Contact forces on a line: energy bounds for AAABC with masses 3 : 1 : 1

Particles on a continuous line, at zero total momentum, have H = Σpᵢ²/2mᵢ − Σgᵢⱼ δ(xᵢ − xⱼ), with ħ = 1, masses m_A = 3, m_B = 1 and m_C = 1, and couplings g_AA = 1, g_AB = 1, g_AC = 1 and g_BC = 4. Like particles are bosons. Bound the bottom E of the spectrum of AAABC, and test its stability.

Bounds given as decimals are rounded outwards (lower ones down, upper ones up), and decimal values of ε down. Percentages come from the printed numbers.

Pairs. If the kinetic energy is shared out as Σaᵢⱼpᵢⱼ², with pᵢⱼ conjugate to xᵢ − xⱼ, each attractive pair contributes at least −g²/4a. With μ the reduced mass, the naive a = 1/(8μ) drops the pairs' overall motion, and Hall and Post's a = (mᵢ + mⱼ)/(2μΣm) does not. Their optimized version also mixes spectators' momenta into each pᵢⱼ (particles are numbered alphabetically). Percentages are gaps to the best upper bound, relative to its size.
The attractive pairs AA, AB, AC and BC get a = (1/12, 1/6, 1/6, 1/4) and E ≥ 3 × (−3) + 3 × (−3/2) + 3 × (−3/2) − 16 = −34 (128%), or a = (2/11, 8/33, 8/33, 2/11) and E ≥ 3 × (−11/8) + 3 × (−33/32) + 3 × (−33/32) − 22 = −517/16 (117%). With p₁₂ = (p₁ − p₂)/2, p₁₄ = (p₁ − p₄)/2 + (1/6)(p₂ + p₃), p₁₅ = (p₁ − p₅)/2 + (1/6)(p₂ + p₃) and p₄₅ = (p₄ − p₅)/2, the shares can be a = (0.16805, 0.18282, 0.18282, 0.72576), rounded down, and E ≥ −18.18 (22%).

Orderings. Cut space into the orderings of the particles, and split each contact's g into shares y and y′ for the two orderings that meet there. In one ordering, give the particles numbers u that step up by y from left to right. Completing the squares |∂ᵢΨ + 2mᵢuᵢΨ|², with Σmu shifted to 0, absorbs those shares and leaves the energy ε = −2[Σmu² − (Σmu)²/Σm], so E ≥ min ε. One choice is y = g/2. Another is Barta's, 2mᵢuᵢ = −∂ᵢ ln ψ for ψ = exp(−Σκᵢⱼ|xᵢ − xⱼ|) with κ = μg, and then ε is ψ's local energy. Mirror images are counted together.
Here κ = 3/2 (AA), 3/4 (AB), 3/4 (AC) and 2 (BC).
ordering | ε for y = g/2 | 2mu from ψ | its ε
AAABC | −221/11 | −9/2, −3/2, 3/2, 1/4, 17/4 | −211/16
AAACB | −221/11 | −9/2, −3/2, 3/2, 1/4, 17/4 | −211/16
AABAC | −113/11 | −9/2, −3/2, −5/4, 3, 17/4 | −241/16
AABCA | −533/11 | −9/2, −3/2, −5/4, 11/4, 9/2 | −187/16
AACAB | −113/11 | −9/2, −3/2, −5/4, 3, 17/4 | −241/16
AACBA | −533/11 | −9/2, −3/2, −5/4, 11/4, 9/2 | −187/16
ABAAC | −108/11 | −9/2, −11/4, 0, 3, 17/4 | −283/16
ABACA | −13 | −9/2, −11/4, 0, 11/4, 9/2 | −229/16
ACAAB | −108/11 | −9/2, −11/4, 0, 3, 17/4 | −283/16
BAAAC | −7 | −17/4, −3, 0, 3, 17/4 | −337/16
Halving is limited by AABCA, where u = (0, 1/2, 1, 3, 7/2) and E ≥ −2[95/2 − 16²/11] = −533/11 (225%). Barta's choice is limited by BAAAC, and gives E ≥ −337/16 (41%).

Best shares. Maximizing min ε, with y + y′ ≥ g at each contact, is a convex problem, whose solution is rounded here. The last column compares its multipliers with the orderings' probabilities in the best one-term trial state, each rounded so that they add up to 1.
ordering | y | ε | probability
AAABC | 0.5, 0.5, 0.063, 2 | −15.00 | 0.141 / 0.148
AAACB | 0.5, 0.5, 0.063, 2 | −15.00 | 0.141 / 0.148
AABAC | 0.5, −0.071, 0.937, 1.486 | −15.00 | 0.097 / 0.098
AABCA | 0.5, −0.231, 2, −0.486 | −15.00 | 0.071 / 0.082
AACAB | 0.5, −0.071, 0.937, 1.486 | −15.00 | 0.097 / 0.098
AACBA | 0.5, −0.231, 2, −0.486 | −15.00 | 0.071 / 0.082
ABAAC | −0.232, 1.071, 0.5, 1.368 | −14.99 | 0.092 / 0.085
ABACA | −0.368, 1.231, 1.231, −0.368 | −15.00 | 0.067 / 0.072
ACAAB | −0.232, 1.071, 0.5, 1.368 | −14.99 | 0.092 / 0.085
BAAAC | 1.232, 0.5, 0.5, 1.232 | −15.00 | 0.131 / 0.102
So E ≥ −15.00, and with six decimals in y, E ≥ −14.996 (0.56%, 0.1 s).

Upper bounds. The state exp(−Σ c × gap between neighbours) is continuous if each rate c depends only on the two groups that the gap separates, and an ordering then has weight Π1/c, as does its mirror image.
Barta's ψ has c = 9/2 (A|AABC), 17/4 (B|AAAC), 17/4 (C|AAAB), 6 (AA|ABC), 29/4 (AB|AAC), 29/4 (AC|AAB) and 9/2 (BC|AAA), and the weighted mean of its ε gives E ≤ −14.73. Rates (4.9, 4.1, 4.1, 6.4, 7.3, 7.3, 4.8) give −14.838, and a sum of six such terms gives −14.912 (6.1 s).

Result. The same method bounds the fragments, whose energies are the break-up thresholds. For the whole cluster, −14.996 ≤ E ≤ −14.912. The thresholds obey E(AABC) ≥ −9.042, E(AAA) + E(BC) ≥ −7.000, E(ABC) + E(AA) ≥ −6.351 and E(AAAB) ≥ −5.542, and the rest are no lower than the last, so AAABC is stable by at least 5.8.